Choosing operators to bound an ionization energy: 6 electrons in 6 orbitals of AlN²⁺ at 2.75 Å

AlN²⁺, with its nuclei 2.75 Å apart along z. We keep 6 electrons in 6 atom-centred combinations of RHF/cc-pVTZ orbitals, and freeze the other 12. They are 1 = s(N), 2 = px(N), 3 = s(Al), 4 = p(N→Al), 5 = py(N), 6 = pz(Al).

Let a_p and b_p remove an up and a down electron from orbital p, and E_pq = a_p†a_q + b_p†b_q. Then H = Σ h_pq E_pq + ½ Σ (pq|rs) (E_pq E_rs − δ_qr E_ps) is defined by these rounded integrals, with h_pq = h_qp and (pq|rs) = (qp|rs) = (rs|pq). Any others are set to zero. That can drop small repulsion integrals, apart from their mean field, which we add to h. With that and the rounding, this H is only a model of the active space. Energies are in millihartree.
h11 = −4057, h22 = −3595, h33 = −2078, h44 = −3599, h55 = −3569, h66 = −1689, h13 = −42, h14 = −92, h16 = −128, h34 = −2, h36 = −206, h46 = −59
(11|11) = 723, (11|22) = 707, (11|33) = 212, (11|44) = 702, (11|55) = 699, (11|66) = 185, (22|22) = 744, (22|33) = 210, (22|44) = 666, (22|55) = 664, (22|66) = 183, (33|33) = 387, (33|44) = 220, (33|55) = 209, (33|66) = 321, (44|44) = 737, (44|55) = 659, (44|66) = 190, (55|55) = 730, (55|66) = 182, (66|66) = 327
(12|12) = 146, (14|14) = 143, (15|15) = 142, (16|16) = 2, (24|24) = 38, (25|25) = 38, (34|34) = 3, (36|36) = 64, (45|45) = 37, (46|46) = 3
(11|14) = 2, (11|16) = 14, (11|34) = −18, (11|36) = 50, (11|46) = −4, (22|14) = 8, (22|16) = 14, (22|34) = −17, (22|36) = 49, (22|46) = −3, (33|13) = −6, (33|14) = 31, (33|16) = −5, (33|34) = 6, (33|36) = 21, (33|46) = 7, (44|13) = 2, (44|14) = 11, (44|16) = 15, (44|34) = −18, (44|36) = 54, (44|46) = −3, (55|14) = 5, (55|16) = 14, (55|34) = −16, (55|36) = 49, (55|46) = −3, (66|13) = −2, (66|14) = 24, (66|16) = −8, (66|34) = 7, (66|36) = −25, (66|46) = 2
(12|24) = 4, (12|26) = 5, (13|14) = −6, (13|36) = −2, (14|16) = −3, (14|34) = 7, (14|36) = 12, (14|46) = 9, (15|45) = 2, (15|56) = 5, (16|36) = 5, (34|36) = 2, (34|46) = 3, (36|46) = 8

Let E₁ be the lowest energy of this finite-basis H for 6 electrons with total spin 0 (sector 1), and E₂ that for 5 electrons with total spin 1/2 (sector 2), in the same orbitals. To bound E₂ − E₁ we need both energies from both sides. ⟨H⟩ is linear in the moments γ_pq = ⟨E_pq⟩ and Γ(pq|rs) = ⟨E_pq E_rs⟩ − δ_qr γ_ps, the spin-free one- and two-electron reduced density matrices (RDMs). As H is real, we can take the state to be real, with γ_pq = γ_qp and Γ(pq|rs) = Γ(rs|pq) = Γ(qp|sr). Minimizing ⟨H⟩ over all values of the moments that meet a chosen set of necessary conditions is a semidefinite program, and gives a lower bound (the variational 2-RDM method, or bootstrap).

Our operators are the excitations E_pq, the triplet excitations M_pq = √6 b_p†a_q, the singlet pairs S_pq = b_q a_p + b_p a_q, the triplet pairs T_pq = √6 a_q a_p, the hole pairs S† and T†, and c_p = √2 a_p and c†. The square roots only clear fractions. Averaging a state over all directions of its spin leaves γ and Γ unchanged, so we always do so, for trial states too. Then γ and Γ determine the averages of our operators' products. Normal ordering gives
⟨S_pq†S_rs⟩ = Γ(pr|qs) + Γ(ps|qr)
For holes, add 2δ_pq w_rs + 2δ_rs w_pq − δ_ps w_rq − δ_rq w_ps to each Γ(pq|rs), where w = δ − γ.

The N-representability conditions that we impose are:
- Sum rules, two for the number of electrons and one for the total spin: in sector 1, Σ γ_pp = 6, Σ_r Γ(pq|rr) = 5γ_pq and Σ_r Γ(pr|rq) = −γ_pq, and in sector 2, Σ γ_pp = 5, Σ_r Γ(pq|rr) = 4γ_pq and Σ Γ(pq|qp) = −4.
- Box bounds: 0 ≤ γ_pp ≤ 2, 0 ≤ Γ(pp|qq) ≤ 4, and any other γ is within ±1 and Γ within ±2.
- ⟨A†A⟩ ≥ 0 for each single operator A above.
- The square O†O has ⟨O†O⟩ ≥ 0 for every real combination O of the operators in a chosen basis, so that their moment matrix ⟨A†B⟩ is positive semidefinite. It has a block for each type of operator, and the constant 1 counts as type E. Complete blocks give the P (S, T), Q (S†, T†) and G (E, M) conditions.

This H is small enough to diagonalize, so we do that first. To make a trial state for each sector, we take the main kets of its exact lowest state, and optimize and round their amplitudes. Each trial state, which we don't normalize, gives an upper bound. In its kets, pq creates the singlet pair a_p†b_q† + a_q†b_p†, pp creates a_p†b_p†, and a lone p creates a_p†.
ψ₁ = 50|11 22 33⟩ − 43|11 33 55⟩ + 31|11 22 34⟩ − 28|11 34 55⟩ − 7|11 22 66⟩ − 7|22 33 44⟩ + 6|11 55 66⟩ + 6|33 44 55⟩ + 5|11 22 44⟩ − 5|11 22 46⟩ − 5|11 44 55⟩ + 5|16 22 34⟩ + 4|11 46 55⟩ + 4|16 22 33⟩ − 4|16 33 55⟩ − 4|16 34 55⟩ − 2|13 22 44⟩ + 2|16 22 44⟩
Its energy is U₁ ≈ −13538.015, and its correlation energy, counted from the determinant of its most occupied natural orbitals, is 73. The orbitals hold 1.95, 1.13, 1.51, 0.48, 0.87 and 0.06 electrons.

ψ₂ = 50|11 34 2⟩ + 19|11 24 3⟩ + 18|11 44 2⟩ + 7|11 33 2⟩ − 7|34 55 2⟩ + 5|16 34 2⟩ + 3|11 46 2⟩ + 3|16 44 2⟩ − 3|24 55 3⟩ − 2|11 23 6⟩ + 2|11 36 2⟩ − 2|14 33 2⟩ + 2|16 24 3⟩ + 2|23 44 1⟩ − 2|44 55 2⟩ − |33 44 2⟩
Its energy is U₂ ≈ −12725.951, and its correlation energy, counted from the determinant of its most occupied natural orbitals, is 117. The orbitals hold 1.94, 1.00, 0.93, 1.06, 0.04 and 0.03 electrons. We also solve each sector with complete blocks beforehand, and use those bounds and the exact energies to decide when to stop.

Each sector's gap is its U minus its lower bound, a gain is a rise of that bound, and the window on E₂ − E₁ is the sum of the two gaps. We use one basis for both sectors. We start from 73 operators, and add 4 by a quick search in sector 1 that, after each solve, takes the candidate with the highest estimated gain per operator. That gives this basis:
Complete blocks: E, M
Block S: S11, S22, S44, S55
The bounds are then −13636.7 and −12803.2.

At each step we look for single operators or groups of up to three that would rule out either sector's minimizer, and shortlist them by cheap estimates that use the trial states. We try each candidate by solving both sectors again, and keep the one that narrows the window most per operator. Those that we show or work through are picked afterwards: the winner, the best for each sector alone, and a sample that favours the better ones. We give each with the lowest eigenvalue that its block would have at each sector's minimizer. It can gain only where that is negative. Choices are made before rounding, and ties or very near ties are broken arbitrarily. Gains, losses and computed bounds follow from the rounded gaps, so a very small gain or loss shows as zero. Moments, matrix entries, weights and other diagnostics are each rounded from unrounded values, so they can disagree in the last digits, or show as zero when small. Numbers are computed in floating point unless they are called proved. Proved bounds are rounded outwards, and their differences come from the printed numbers. By the minimizer we mean the optimal moments, taken near their analytic centre if they aren't unique.

The dual solution is a certificate: it writes ⟨H⟩ as the bound plus nonnegative terms, such as weighted squares. A term's slack is its value in ψ, so the slacks add up to the gap and show where the bound, or ψ, falls short. In a tight certificate, an operator's square can therefore have a large weight only if the operator nearly annihilates ψ. A certificate's split into squares isn't unique, so squares that we quote in different places can come from different splits.

Step 1. The gaps are 98.7 and 77.2. We try 15 candidates, and show 8.
Sector 1. Slack in each block or other part of the certificate, leaving out any that rounds to zero: single operators 3, E 60, M 30, S 6.
Sector 1. Terms with most slack, taking at most one from each block: the square of E66 + 0.96 E33 + 0.16 E43 − 1.87 + … with weight 421 has 22; the square of M15 − 0.26 M51 + 0.13 M65 − 0.09 M56 + … with weight 34 has 9; the square of S55 + 0.92 S22 + 0.9 S44 + 0.45 S11 with weight 10 has 6.
The minimizer in sector 2 has Γ(12|12) = −0.28 (0.00 in ψ₂; coefficient 146 in ⟨H⟩, counting every term with this moment), Γ(14|14) = −0.23 (0.00 in ψ₂; coefficient 143 in ⟨H⟩), γ11 = 1.86, γ22 = 0.84, γ44 = 0.92, Γ(11|11) = 1.83, Γ(22|22) = 0.04, Γ(24|24) = 0.04 and Γ(44|44) = 0.03. For O = S11† + 0.6 S44† + 0.5 S22†,
⟨O†O⟩ = [4 − 4γ11 + 2Γ(11|11)] + 0.36[4 − 4γ44 + 2Γ(44|44)] + 0.25[4 − 4γ22 + 2Γ(22|22)] + 2.4Γ(14|14) + 2Γ(12|12) + 1.2Γ(24|24) = 0.22 + 0.14 + 0.18 − 0.55 − 0.56 + 0.05 = −0.52, against 0.088 in ψ₂.
add | eigenvalue in sector 1 | in sector 2 | gain in sector 1 | in sector 2
S13 | −0.000063 | −0.0016 | 0.0 | 0.0
S16 | −0.0054 | −0.021 | 0.1 | 0.2
S33 | −0.38 | −0.36 | 0.0 | 2.2
S33, S34, S66 | −0.82 | −0.44 | 4.5 | 11.8
S36 | −0.10 | −0.026 | 0.0 | 0.0
S11†, S22† | −0.044 | −0.15 | 0.1 | 2.1
S11†, S22†, S44† | −0.68 | −0.35 | 8.6 | 16.3
S11†, S44† | −0.19 | −0.19 | 1.1 | 2.5
We keep S11†, S22† and S44†. Since S11† puts an electron into the nearly full s(N), it nearly annihilates ψ₂, and its square averages to only 0.071 there. The new certificate in sector 2 has S11† in the square of S11† + 0.37 S44† + 0.31 S22†, with weight 68, and its cross terms with S11† supply 101 of the coefficient 143 of Γ(14|14) in ⟨H⟩.

Step 2. The gaps are 90.1 and 60.9. We try 24 candidates, and show 8.
Sector 2. Slack by part: box bounds 1, single operators 10, E 26, M 14, S 5, S† 5.
Sector 2. Terms with most slack: the square of E15 + 0.33 E51 + 0.11 E65 − 0.08 E56 + … with weight 105 has 7; the square of S11† + 0.37 S44† + 0.31 S22† with weight 68 has 5.
The minimizer in sector 2 has Γ(44|44) = 0.01 (0.16 in ψ₂), Γ(34|34) = 0.11 (0.06 in ψ₂; coefficient 3 in ⟨H⟩) and Γ(33|33) = 0. For O = S33 − S44,
⟨O†O⟩ = 2Γ(33|33) + 2Γ(44|44) − 4Γ(34|34) = 0.00 + 0.02 − 0.44 = −0.42, against 0.15 in ψ₂.
add | eigenvalue 1 | eigenvalue 2 | gain 1 | gain 2
S33 | −0.14 | −0.37 | 0.1 | 1.7
S33, S34 | −0.40 | −0.39 | 0.3 | 3.9
S33, S34, S66 | −0.67 | −0.45 | 3.9 | 9.7
S16† | −0.014 | −0.0046 | 0.3 | 0.2
S46† | −0.012 | −0.000018 | 0.3 | 0.0
S55† | −0.58 | −0.30 | 44.8 | 21.9
T15†, T35†, T56† | −0.070 | −0.052 | 1.6 | 0.8
T15†, T45†, T56† | −0.068 | −0.061 | 1.4 | 1.0
We keep S55†, which puts a singlet pair into py(N).

Step 3. The gaps are 45.3 and 39.0. We try 24 candidates, and show 9.
The minimizer in sector 1 has Γ(33|33) = 0.57 (1.07 in ψ₁), Γ(36|36) = −0.24 (−0.15 in ψ₁; coefficient 64 in ⟨H⟩) and Γ(66|66) = 0.00. For O = S66 + 0.4 S33,
⟨O†O⟩ = 2Γ(66|66) + 0.32Γ(33|33) + 1.6Γ(36|36) = 0.00 + 0.18 − 0.38 = −0.20, against 0.15 in ψ₁.
add | eigenvalue 1 | eigenvalue 2 | gain 1 | gain 2
S14 | −0.012 | −0.030 | 0.0 | 0.0
S33, S34, S66 | −0.34 | −0.36 | 3.5 | 10.1
S33, S66 | −0.25 | −0.35 | 3.2 | 8.4
S36 | −0.010 | −0.056 | 0.0 | 0.0
S46 | −0.17 | −0.031 | 0.2 | 0.1
S66 | −0.10 | −0.087 | 0.1 | 0.1
S46† | −0.00014 | −0.0012 | 0.0 | 0.0
T13, T14, T34 | 1.5 | −0.038 | 0.0 | 0.4
T14, T34, T46 | −0.075 | −0.044 | 0.4 | 0.3
We keep S33 and S66. To see why S33 and S44 go together, note that S33|11 33 2⟩ = S44|11 44 2⟩. These kets have amplitudes 7 and 18 in ψ₂, so they cancel in S33 − 0.39 S44. Its square averages to 0.012 in ψ₂, against 0.052 for S33 alone. The new certificate in sector 2 has S33 in the square of S33 + 0.37 S66 − 0.28 S44 + …, with weight 43, and its cross terms with S33 supply all of the coefficient 64 of Γ(36|36) in ⟨H⟩.

Step 4. The gaps are 42.1 and 30.6. We try 21 candidates, and show 10.
The minimizer in sector 2 has Γ(44|44) = 0.029 (0.16 in ψ₂), Γ(33|66) = 0.015, Γ(34|64) = 0.024 and Γ(36|63) = −0.015. For O = S36 − 0.6 S44,
⟨O†O⟩ = [Γ(33|66) + Γ(36|63)] + 0.72Γ(44|44) − 2.4Γ(34|64) = 0.000 + 0.021 − 0.058 = −0.037, against 0.074 in ψ₂.
add | eigenvalue 1 | eigenvalue 2 | gain 1 | gain 2
S13 | −0.0039 | −0.0073 | 0.0 | 0.2
S14 | −0.013 | −0.0059 | 0.1 | 0.0
S34 | −0.13 | −0.24 | 0.3 | 1.7
S36 | −0.064 | −0.060 | 0.7 | 1.5
S13† | −0.0050 | −0.0029 | 0.1 | 0.1
S16† | −0.027 | −0.0094 | 1.3 | 0.7
S33† | −0.086 | −0.013 | 0.3 | 0.1
S33†, S34† | −0.17 | −0.015 | 2.1 | 0.2
S66† | −0.0073 | −0.0014 | 0.4 | 0.1
T14, T34, T46 | −0.057 | −0.076 | 0.4 | 0.5
We keep S36, which takes a singlet pair from s(Al) and pz(Al). Since S36 takes an electron from the nearly empty pz(Al), it nearly annihilates ψ₂, and its square averages to only 0.017 there. The new certificate in sector 2 has S36 in the square of S36 − 0.42 S66 − 0.4 S33 − 0.12 S44 + …, with weight 64.

Step 5. The gaps are 41.4 and 29.13. We try 21 candidates, and show 7.
Sector 1. Slack by part: single operators 2.3, E 28.2, M 6.2, S 2.2, S† 2.5.
Sector 1. Terms with most slack: the square of E33 + E66 + 0.2 E43 − 1.54 + … with weight 265 has 20.
Sector 2. Slack by part: single operators 3.9, E 10.0, M 9.8, S 1.5, S† 3.9.
Sector 2. Terms with most slack: the square of M34 − M33 − 0.89 M43 − 0.85 M66 + … with weight 10 has 6; the square of S11† + 0.25 S22† + 0.25 S44† + 0.21 S55† with weight 119 has 3.9.
The minimizer in sector 1 has Γ(33|33) = 0.66 (1.07 in ψ₁). For A = S33†, B = S36† and C = S66†,
⟨A†A⟩ = 4 − 4γ33 + 2Γ(33|33) = 0
⟨A†B⟩ = −2γ36 + 2Γ(33|36) = 0.20, ⟨B†B⟩ = 2 − γ33 − γ66 + Γ(33|66) + Γ(36|63) = 0.48
⟨A†C⟩ = 2Γ(36|36) = −0.33, ⟨B†C⟩ = −2γ36 + 2Γ(36|66) = 0.36, ⟨C†C⟩ = 4 − 4γ66 + 2Γ(66|66) = 3.27
So O = A − 0.4B + 0.1C has ⟨O†O⟩ = −0.15, against 0.046 in ψ₁.
add | eigenvalue 1 | eigenvalue 2 | gain 1 | gain 2
S13 | −0.018 | −0.012 | 0.5 | 0.34
S16 | −0.030 | −0.015 | 0.4 | 0.36
S34 | −0.16 | −0.19 | 0.5 | 1.03
S33†, S34†, S36† | −0.20 | −0.0070 | 3.6 | 0.17
S33†, S36†, S66† | −0.19 | −0.0091 | 6.0 | 0.22
T13, T14, T34 | 1.5 | −0.039 | 0.0 | 0.08
T34, T46 | 0.0028 | −0.031 | 0.0 | 0.07
We keep S33†, S36† and S66†.

Step 6. The gaps are 35.4 and 28.91. We try 17 candidates, and show 11.
The minimizer in sector 1 has Γ(44|46) = 0.21 (−0.01 in ψ₁; coefficient −6 in ⟨H⟩) and Γ(55|55) = 0.36 (0.87 in ψ₁). For A = S46, B = S44, C = S55 and D = S22,
⟨A†A⟩ = Γ(44|66) + Γ(46|64) = 0.23
⟨A†B⟩ = 2Γ(44|46) = 0.42, ⟨B†B⟩ = 2Γ(44|44) = 0.73
⟨A†C⟩ = 2Γ(45|65) = 0.02, ⟨B†C⟩ = 2Γ(45|45) = −0.18, ⟨C†C⟩ = 2Γ(55|55) = 0.72
⟨A†D⟩ = 2Γ(24|26) = −0.06, ⟨B†D⟩ = 2Γ(24|24) = −0.35, ⟨C†D⟩ = 2Γ(25|25) = −0.72, ⟨D†D⟩ = 2Γ(22|22) = 1.18
So O = A − 0.9B − 0.7C − 0.6D has ⟨O†O⟩ = −0.32, against 0.12 in ψ₁.
add | eigenvalue 1 | eigenvalue 2 | gain 1 | gain 2
S13 | −0.022 | −0.011 | 0.9 | 0.33
S34 | −0.19 | −0.18 | 0.6 | 0.97
S46 | −0.14 | −0.044 | 0.5 | 0.48
S13† | −0.021 | −0.0030 | 0.1 | 0.07
S14† | −0.063 | −0.032 | 0.9 | 0.41
S16† | −0.029 | −0.0074 | 0.9 | 0.76
S34† | −0.079 | −0.0069 | 1.2 | 0.07
T13, T34, T46 | −0.048 | −0.028 | 0.3 | 0.05
T14, T34, T46 | −0.083 | −0.058 | 0.8 | 0.30
T23, T24 | −0.012 | −0.056 | 0.0 | 0.02
T34, T46 | −0.011 | −0.027 | 0.0 | 0.05
We keep S16†, which puts a singlet pair into s(N) and pz(Al). The new certificate in sector 1 has S16† in the square of S11† + 0.19 S22† + 0.19 S44† + 0.14 S16† + …, with weight 162, and its cross terms with S16† supply −86 of the coefficient −256 of γ16 in ⟨H⟩.

Step 7. The gaps are 34.5 and 28.15. We try 15 candidates, and show 9.
The minimizer in sector 2 has Γ(44|44) = 0.05 (0.16 in ψ₂), Γ(33|44) = 0.69, Γ(34|43) = 0.69 and Γ(34|44) = 0.30. For O = S44 − 0.4 S34,
⟨O†O⟩ = 2Γ(44|44) + 0.16[Γ(33|44) + Γ(34|43)] − 1.6Γ(34|44) = 0.100 + 0.221 − 0.480 = −0.159, against 0.017 in ψ₂.
add | eigenvalue 1 | eigenvalue 2 | gain 1 | gain 2
S13 | −0.020 | −0.010 | 0.8 | 0.28
S14 | −0.0060 | −0.0055 | 0.1 | 0.05
S34 | −0.26 | −0.18 | 0.6 | 0.94
S46 | −0.067 | −0.038 | 0.4 | 0.44
S14† | −0.036 | −0.023 | 0.4 | 0.20
S34† | −0.082 | −0.010 | 1.2 | 0.10
T13, T34, T46 | −0.041 | −0.022 | 0.2 | 0.03
T14, T34, T46 | −0.075 | −0.054 | 0.7 | 0.27
T23, T24, T26 | 0.020 | −0.083 | 0.0 | 0.05
We keep S34, which takes a singlet pair from s(Al) and p(N→Al). Note that S44|11 44 2⟩ = S34|11 34 2⟩. These kets have amplitudes 18 and 50 in ψ₂, so they cancel in S44 − 0.36 S34. Its square averages to 0.025 in ψ₂, against 0.32 for S44 alone. The new certificate in sector 2 has S34 in the square of S33 + 0.58 S44 − 0.4 S34 + 0.27 S36 + …, with weight 9.4, and its cross terms with S34 supply −8.7 of the coefficient −36 of Γ(34|44) in ⟨H⟩.

Step 8. The gaps are 33.9 and 27.21. We try 13 candidates, and show 7.
The minimizer in sector 2 has Γ(44|44) = 0.099 (0.16 in ψ₂), Γ(44|46) = 0.039 (0.028 in ψ₂; coefficient −6 in ⟨H⟩), Γ(33|44) = 0.73, Γ(34|43) = 0.73, Γ(34|44) = 0.261, Γ(34|46) = 0.064, Γ(36|44) = 0.027, Γ(44|66) = 0.036 and Γ(46|64) = −0.008. For O = S44 − 0.9 S46 − 0.3 S34,
⟨O†O⟩ = 2Γ(44|44) + 0.81[Γ(44|66) + Γ(46|64)] + 0.09[Γ(33|44) + Γ(34|43)] − 3.6Γ(44|46) − 1.2Γ(34|44) + 0.54[Γ(34|46) + Γ(36|44)] = 0.198 + 0.023 + 0.131 − 0.140 − 0.313 + 0.049 = −0.052, against 0.021 in ψ₂.
add | eigenvalue 1 | eigenvalue 2 | gain 1 | gain 2
S13 | −0.024 | −0.021 | 1.2 | 0.58
S46 | −0.055 | −0.042 | 0.3 | 0.46
S13† | −0.017 | −0.0010 | 0.2 | 0.03
S14†, S46† | −0.034 | −0.022 | 0.4 | 0.23
S34† | −0.13 | −0.0019 | 1.9 | 0.02
S46† | −0.0028 | −0.000088 | 0.1 | 0.00
T14, T34, T46 | −0.062 | −0.056 | 0.7 | 0.30
We keep S34†, which puts a singlet pair into s(Al) and p(N→Al). The operator S34† + 0.5 S44† puts an electron into the combination of orbitals φ3 + 0.5φ4 (where φ_p is orbital p), which already holds 1.90 electrons. So its square averages to only 0.090 in ψ₁, against 0.90 for S34† alone. The new certificate in sector 1 has S34† in the square of S33† + 0.64 S11† − 0.38 S36† + 0.2 S44† + 0.16 S34† + 0.14 S66† + …, with weight 43, and its cross terms with S34† supply 3.7 of the coefficient 16 of Γ(36|46) in ⟨H⟩.

Step 9. The gaps are 32.0 and 27.19. We try 13 candidates, and show 6.
The minimizer in sector 1 has Γ(36|63) = −0.111 (−0.02 in ψ₁; coefficient 64 in ⟨H⟩), Γ(11|33) = 2.54, Γ(13|31) = −1.25, Γ(13|36) = −0.13, Γ(16|33) = 0.30 and Γ(33|66) = 0.117. For O = S36 − 0.1 S13,
⟨O†O⟩ = [Γ(33|66) + Γ(36|63)] + 0.01[Γ(11|33) + Γ(13|31)] − 0.2[Γ(13|36) + Γ(16|33)] = 0.0060 + 0.0129 − 0.0340 = −0.0151, against 0.0017 in ψ₁.
add | eigenvalue 1 | eigenvalue 2 | gain 1 | gain 2
S13 | −0.027 | −0.021 | 1.7 | 0.58
S16 | −0.0050 | −0.023 | 0.2 | 0.45
S46 | −0.090 | −0.042 | 1.0 | 0.46
S13† | −0.0022 | −0.0010 | 0.1 | 0.02
T13, T36 | 0.18 | −0.0088 | 0.0 | 0.25
T34, T46 | −0.0089 | −0.021 | 0.1 | 0.03
We keep S13, which takes a singlet pair from s(N) and s(Al). Note that S36|16 22 33⟩ = S13|11 22 33⟩. These kets have amplitudes 4 and 50 in ψ₁, so they cancel in S36 − 0.08 S13. Its square averages to 0.0025 in ψ₁, against 0.017 for S36 alone. The new certificate in sector 1 has S13 in the square of S36 − 0.18 S66 − 0.13 S34 − 0.09 S13 + …, with weight 91, and its cross terms with S13 supply 6.2 of the coefficient 10 of Γ(16|36) in ⟨H⟩.

Step 10. The gaps are 30.3 and 26.61. We try 11 candidates, and show 5.
Sector 1. Slack by part: E 20.2, M 5.2, S 1.5, S† 3.4.
Sector 1. Terms with most slack: the square of E66 + 0.95 E33 + 0.2 E43 − 1.43 + … with weight 243 has 14.
The minimizer in sector 1 has Γ(44|46) = 0.247 (−0.01 in ψ₁; coefficient −6 in ⟨H⟩), Γ(44|44) = 0.48, Γ(44|66) = 0.279, Γ(46|46) = 0.010, Γ(46|64) = −0.022, Γ(46|66) = 0.053 and Γ(66|66) = 0.04. For O = S46 − 0.7 S66 − 0.5 S44,
⟨O†O⟩ = [Γ(44|66) + Γ(46|64)] + 0.98Γ(66|66) + 0.5Γ(44|44) − 2.8Γ(46|66) − 2Γ(44|46) + 1.4Γ(46|46) = 0.257 + 0.039 + 0.240 − 0.148 − 0.494 + 0.014 = −0.092, against 0.024 in ψ₁.
add | eigenvalue 1 | eigenvalue 2 | gain 1 | gain 2
S14 | −0.0021 | −0.036 | 0.0 | 0.47
S23, S24 | 0 | −0.16 | 0.0 | 1.16
S46 | −0.11 | −0.032 | 1.4 | 0.33
S14† | −0.038 | −0.018 | 0.2 | 0.13
T13, T34, T46 | −0.022 | −0.014 | 0.0 | 0.01
We keep S46, which takes a singlet pair from p(N→Al) and pz(Al). Note that S46|11 22 46⟩ = S33|11 22 33⟩. These kets have amplitudes −5 and 50 in ψ₁, so they cancel in S46 + 0.1 S33. Its square averages to 0.011 in ψ₁, against 0.030 for S46 alone. The new certificate in sector 1 has S46 in the square of S46 + S36 − 0.44 S44 + 0.12 S33 + …, with weight 14.

Step 11. The gaps are 28.91 and 26.28. We try 11 candidates, and show 7.
The minimizer in sector 2 has Γ(11|44) = 1.62 (2.06 in ψ₂). For A = S14†, B = S46† and C = S34†,
⟨A†A⟩ = 2 − γ11 − γ44 + Γ(11|44) + Γ(14|41) = 0
⟨A†B⟩ = −γ16 + Γ(14|46) + Γ(16|44) = −0.096, ⟨B†B⟩ = 2 − γ44 − γ66 + Γ(44|66) + Γ(46|64) = 1.09
⟨A†C⟩ = −γ13 + Γ(13|44) + Γ(14|43) = −0.10, ⟨B†C⟩ = −γ36 + Γ(34|46) + Γ(36|44) = 0.03, ⟨C†C⟩ = 2 − γ33 − γ44 + Γ(33|44) + Γ(34|43) = 1.64
So O = A + 0.1B + 0.06C has ⟨O†O⟩ = −0.014, against 0.018 in ψ₂.
add | eigenvalue 1 | eigenvalue 2 | gain 1 | gain 2
S14 | −0.0054 | −0.031 | 0.08 | 0.29
S14, S16 | −0.019 | −0.032 | 0.44 | 0.75
S16 | −0.011 | −0.017 | 0.19 | 0.41
S23, S24 | 0 | −0.16 | 0.00 | 1.21
S14†, S46† | −0.034 | −0.029 | 0.31 | 0.36
S46† | −0.0044 | −0.0010 | 0.05 | 0.04
T13, T36 | 0.16 | −0.012 | 0.00 | 0.47
We keep S23 and S24.

Step 12. The gaps are 28.91 and 25.07. We try 14 candidates, and show 10.
The minimizer in sector 2 has Γ(45|54) = −0.48 (−0.02 in ψ₂; coefficient 37 in ⟨H⟩), Γ(34|55) = 0.25 (0.01 in ψ₂; coefficient −32 in ⟨H⟩), Γ(33|55) = 0.45, Γ(35|53) = 0.27, Γ(35|54) = 0.11 and Γ(44|55) = 0.48. For O = S45 − 0.4 S35,
⟨O†O⟩ = [Γ(44|55) + Γ(45|54)] + 0.16[Γ(33|55) + Γ(35|53)] − 0.8[Γ(34|55) + Γ(35|54)] = 0.000 + 0.115 − 0.288 = −0.173, against 0.017 in ψ₂.
add | eigenvalue 1 | eigenvalue 2 | gain 1 | gain 2
S14 | −0.0054 | −0.030 | 0.08 | 0.25
S14, S16 | −0.019 | −0.031 | 0.44 | 0.72
S16 | −0.011 | −0.018 | 0.19 | 0.43
S35, S45 | 0 | −0.15 | 0.00 | 1.43
S13† | −0.00050 | −0.00089 | 0.00 | 0.03
S14†, S46† | −0.034 | −0.029 | 0.31 | 0.52
S46† | −0.0044 | −0.0016 | 0.05 | 0.08
T13, T14, T36 | 0.15 | −0.017 | 0.00 | 0.64
T13, T34, T36 | −0.017 | −0.014 | 0.05 | 0.65
T14, T34, T46 | −0.057 | −0.046 | 0.25 | 0.26
We keep S35 and S45.

Step 13. The gaps are 28.91 and 23.64. We try 16 candidates, and show 9.
The minimizer in sector 1 has γ44 = 1.11 (0.48 in ψ₁) and Γ(14|41) = −1.06 (−0.45 in ψ₁; coefficient 143 in ⟨H⟩). For A = S14†, B = S46† and C = S22†,
⟨A†A⟩ = 2 − γ11 − γ44 + Γ(11|44) + Γ(14|41) = 0.0177
⟨A†B⟩ = −γ16 + Γ(14|46) + Γ(16|44) = −0.113, ⟨B†B⟩ = 2 − γ44 − γ66 + Γ(44|66) + Γ(46|64) = 0.91
⟨A†C⟩ = 2Γ(12|42) = −0.085, ⟨B†C⟩ = 2Γ(24|26) = −0.15, ⟨C†C⟩ = 4 − 4γ22 + 2Γ(22|22) = 1.36
So O = A + 0.14B + 0.1C has ⟨O†O⟩ = −0.0037, against 0.021 in ψ₁.
add | eigenvalue 1 | eigenvalue 2 | gain 1 | gain 2
S12 | 0 | −0.0021 | 0.00 | 0.04
S14, S16 | −0.019 | −0.032 | 0.44 | 0.64
S16 | −0.011 | −0.020 | 0.19 | 0.45
S26 | 0 | −0.0014 | 0.00 | 0.00
S13† | −0.00050 | −0.00048 | 0.00 | 0.01
S14†, S46† | −0.034 | −0.029 | 0.31 | 0.53
T13, T34, T36 | −0.017 | −0.017 | 0.05 | 0.76
T16, T34, T46 | −0.0012 | −0.019 | 0.00 | 0.32
T16, T46 | 0.25 | −0.0025 | 0.00 | 0.01
We keep S16, which takes a singlet pair from s(N) and pz(Al). Note that S16|16 34 2⟩ = S11|11 34 2⟩. These kets have amplitudes 5 and 50 in ψ₂, so they cancel in S16 − 0.1 S11. Its square averages to 0.012 in ψ₂, against 0.052 for S16 alone. The new certificate in sector 2 has S16 in the square of S16 − 0.43 S44 + 0.36 S22 + 0.2 S34 − 0.06 S11 + …, with weight 30, and its cross terms with S16 supply 12 of the coefficient 24 of Γ(14|63) in ⟨H⟩.

With 20 operators added, the gaps are 28.72 and 23.19. We stop here, because little is left to gain in this way. Complete blocks would leave 26.65 and 19.44. This is what each of the earlier choices is now worth:
operators | loss in sector 1 if removed | in sector 2
S11†, S22†, S44† | 55.3 | 37.9
S55† | 46.4 | 22.1
S33, S66 | 8.9 | 10.1
S36 | 6.5 | 1.18
S33†, S36†, S66† | 8.9 | 0.15
S16† | 0.48 | 0.51
S34 | 2.1 | 1.93
S34† | 3.6 | 0.01
S13 | 2.1 | 0.56
S46 | 1.5 | 0.20
S23, S24 | 0.00 | 2.49
S35, S45 | 0.00 | 1.45

The sum-of-squares certificate for the conditions that we chose, rounded to rational numbers and verified in exact arithmetic, proves E₁ ≥ −13566.74. These are some of its main squares:
weight | operator | slack
241 | E66 + 0.95 E33 + 0.19 E43 − 1.45 + … | 13.2
183 | S11† + 0.2 S44† + 0.19 S22† + 0.18 S55† + … | 1.7
154 | M11 + 0.12 M66 + 0.11 M61 + 0.08 M33 + … | 1.9
50 | S33† − 0.31 S36† + 0.23 S34† + 0.13 S66† + … | 1.1

The sum-of-squares certificate for the conditions that we chose, rounded to rational numbers and verified in exact arithmetic, proves E₂ ≥ −12749.14. These are some of its main squares:
weight | operator | slack
309 | E66 + 0.79 E33 + 0.16 E14 − 0.79 + … | 1.2
111 | S11† + 0.28 S44† + 0.25 S22† + 0.21 S55† + … | 3.4
79 | M11 + 0.28 M66 − 0.1 M34 + 0.09 M41 + … | 1.6
18 | M66 − 0.65 M34 + 0.62 M33 + 0.32 M36 + … | 3.9

With the trial states, we have proved −13566.74 ≤ E₁ ≤ −13538.01 and −12749.14 ≤ E₂ ≤ −12725.95, and so 788.87 ≤ E₂ − E₁ ≤ 840.79. In particular, sector 1 is the lower. This holds for this rounded H, and is not a bound for the real molecule. Our earlier diagonalization gave E₂ − E₁ ≈ 812.59.